Building the Kantorovich potential of five electrons on 10 sites of a Lieb lattice

A finite lattice model has five electrons, at most one per site. The sites are A (0,0), B (1,0), C (3,0), D (1,1), E (3,1), F (0,2), G (1,2), H (2,2), J (3,2), K (3,3):

  A B   C
    D   E
  F G H J
        K

The screened pair energy 120 exp(−r/2)/r is rounded to w = 73, 42, 22, 18, 10, 9, 8, 5, 3 at squared distances r² = 1, 2, 4, 5, 8, 9, 10, 13, 18. The mean occupations are ρ = A 0.3, B 0.3, C 0.2, D 0.5, E 0.3, F 0.9, G 0.8, H 0.6, J 0.4, K 0.7. A plan is a mixture of configurations (lists of occupied sites) with these means, and V is the least mean repulsion of any plan. No quantum state with these occupations has less.

The pair energies are
   B  C  D  E  F  G  H  J  K
A 73  9 42  8 22 18 10  5  3
B    22 73 18 18 22 18 10  5
C       18 73  5 10 18 22  9
D          22 42 73 42 18 10
E              8 18 42 73 22
F                73 22  9  8
G                   73 22 18
H                      73 42
J                         73

Given any potential u on the sites, call a configuration's repulsion minus its sum of u its net energy. If c is the lowest of the 252 net energies, averaging gives V ≥ c + Σ u_i ρ_i. Start from the Hartree potential Σ_{j≠i} w_ij ρ_j, rounded: u = A 91, B 120, C 79, D 180, E 125, F 117, G 187, H 182, J 160, K 92. The lowest is ACDGJ, with c = 237 − 91 − 79 − 180 − 187 − 160 = −460, so V ≥ −460 + 699.1 = 239.1.

If every lowest configuration has at most k electrons in a set S, but ρ(S) > k, raising u on S by δ gains δ(ρ(S) − k), until a fuller configuration ties. Each step scans many sets for an S with a large gain. It lists the configurations that are lowest, then one that ties with them soonest and its present net energy.
1. S = FGHK has ρ = 3 but gets 1 from ACDGJ. BCFGJ has 2 there, at 213 − 120 − 79 − 117 − 187 − 160 = −450, so δ = 10. Now u = (91, 120, 79, 180, 125, 127, 197, 192, 160, 102), c = −470, V ≥ 259.1.
2. S = AFGK has ρ = 2.7 but gets 2 from ACDGJ, BCFGJ. ADEGK has 3 there, at 234 − 91 − 180 − 125 − 197 − 102 = −461, so δ = 9. Now u = (100, 120, 79, 180, 125, 136, 206, 192, 160, 111), c = −488, V ≥ 265.4.
3. S = FGHJK has ρ = 3.4 but gets at most 3 from ACDGJ, ADEGK, BCFGJ, BEFGK. BFGJK has 4 there, at 258 − 120 − 136 − 206 − 160 − 111 = −475, so δ = 13. Now u = (100, 120, 79, 180, 125, 149, 219, 205, 173, 124), c = −527, V ≥ 270.6.
4. S = DG has ρ = 1.3 but gets 1 from BCFGJ, BEFGK, BFGJK. ACDGJ has 2 there, at 237 − 100 − 79 − 180 − 219 − 173 = −514, so δ = 13. Now u = (100, 120, 79, 193, 125, 149, 232, 205, 173, 124), c = −540, V ≥ 274.5.
5. S = AFGHK has ρ = 3.3 but gets at most 3 from ACDGJ, ADEGK, ADGJK, BCFGJ, BEFGK, BFGJK. AEFGK has 4 there, at 198 − 100 − 125 − 149 − 232 − 124 = −532, so δ = 8. Now u = (108, 120, 79, 193, 125, 157, 240, 213, 173, 132), c = −564, V ≥ 276.9.
6. S = DFG has ρ = 2.2 but gets at most 2 from ADEGK, ADGJK, AEFGK, AEGHK, AFGHJ, BEFGK, BFGJK. DEFGK has 3 there, at 294 − 193 − 125 − 157 − 240 − 132 = −553, so δ = 11. Now u = (108, 120, 79, 204, 125, 168, 251, 213, 173, 132), c = −586, V ≥ 279.1.
7. S = CDH has ρ = 1.3 but gets at most 1 from ADEGK, ADGJK, AEFGK, AFGHJ, BEFGK, BFGJK, DEFGK. CDFGJ has 2 there, at 292 − 79 − 204 − 168 − 251 − 173 = −583, so δ = 3. Now u = (108, 120, 82, 207, 125, 168, 251, 216, 173, 132), c = −589, V ≥ 280.
8. S = B has ρ = 0.3 but gets none from ADEGK, ADGJK, AFGHJ, CDFGJ, CDFHK, DEFGK. BFGHJ has 1 there, at 340 − 120 − 168 − 251 − 216 − 173 = −588, so δ = 1. Now u = (108, 121, 82, 207, 125, 168, 251, 216, 173, 132), c = −589, V ≥ 280.3.
9. S = ABCEFJK has ρ = 3.1 but gets 3 from ADEGK, ADGJK, AFGHJ, BFGHJ, BFGHK, CDFGJ, CDFHK, DEFGK. ACFGJ has 4 there, at 195 − 108 − 82 − 168 − 251 − 173 = −587, so δ = 2. Now u = (110, 123, 84, 207, 127, 170, 251, 216, 175, 134), c = −595, V ≥ 280.5.

The lowest configurations can now be mixed into ρ, and such a plan attains the bound:
probability | configuration | repulsion | sum of u
0.2 | AFGHJ | 22 + 18 + 10 + 5 + 73 + 22 + 9 + 73 + 22 + 73 = 327 | 922
0.2 | CDFHK | 18 + 5 + 18 + 9 + 42 + 42 + 10 + 22 + 8 + 42 = 216 | 811
0.2 | DEFGK | 22 + 42 + 73 + 10 + 8 + 18 + 22 + 73 + 8 + 18 = 294 | 889
0.1 | ADGJK | 42 + 18 + 5 + 3 + 73 + 18 + 10 + 22 + 18 + 73 = 282 | 877
0.1 | BEFGK | 18 + 18 + 22 + 5 + 8 + 18 + 22 + 73 + 8 + 18 = 210 | 805
0.1 | BFGHJ | 18 + 22 + 18 + 10 + 73 + 22 + 9 + 73 + 22 + 73 = 340 | 935
0.1 | BFGHK | 18 + 22 + 18 + 5 + 73 + 22 + 8 + 73 + 18 + 42 = 299 | 894
Hence V = 0.2·327 + 0.2·216 + 0.2·294 + 0.1·282 + 0.1·210 + 0.1·340 + 0.1·299 = 280.5, which is 69.3 below the mean field, Σ_{i<j} w_ij ρ_i ρ_j = 349.8. Relative to that 69.3, the gap was 60% initially, 22% after step 2, 5.2% after step 5, 0.72% after step 7 and 0.29% after step 8.

Since c doesn't depend on ρ, the same u is a tangent bound for every other density:
charge moved | tangent bound | exact | an optimal plan
0.2 from A to D | 280.5 + 0.2·97 = 299.9 | 301.1 | 0.3 BFGHJ + 0.3 DEFGK + 0.2 CDFHK + 0.1 ADGHK + 0.1 DFGJK
0.2 from F to K | 280.5 − 0.2·36 = 273.3 | 275.9 | 0.2 AEGHK + 0.2 CDFHK + 0.1 ADGJK + 0.1 BFGHJ + 0.1 BFGHK + 0.1 BFGJK + 0.1 DEFGK + 0.1 DFGJK
0.2 from G to C | 280.5 − 0.2·167 = 247.1 | 247.2 | 0.3 CDFHK + 0.2 BEFGK + 0.1 ACFGJ + 0.1 ADGJK + 0.1 AFGHJ + 0.1 BFGHJ + 0.1 DEFHK
0.3 from E to D | 280.5 + 0.3·80 = 304.5 | 310.8 | 0.2 ADFHK + 0.2 BFGHK + 0.2 CDFGJ + 0.1 ADGHK + 0.1 BDFGJ + 0.1 DFGHK + 0.1 DFGJK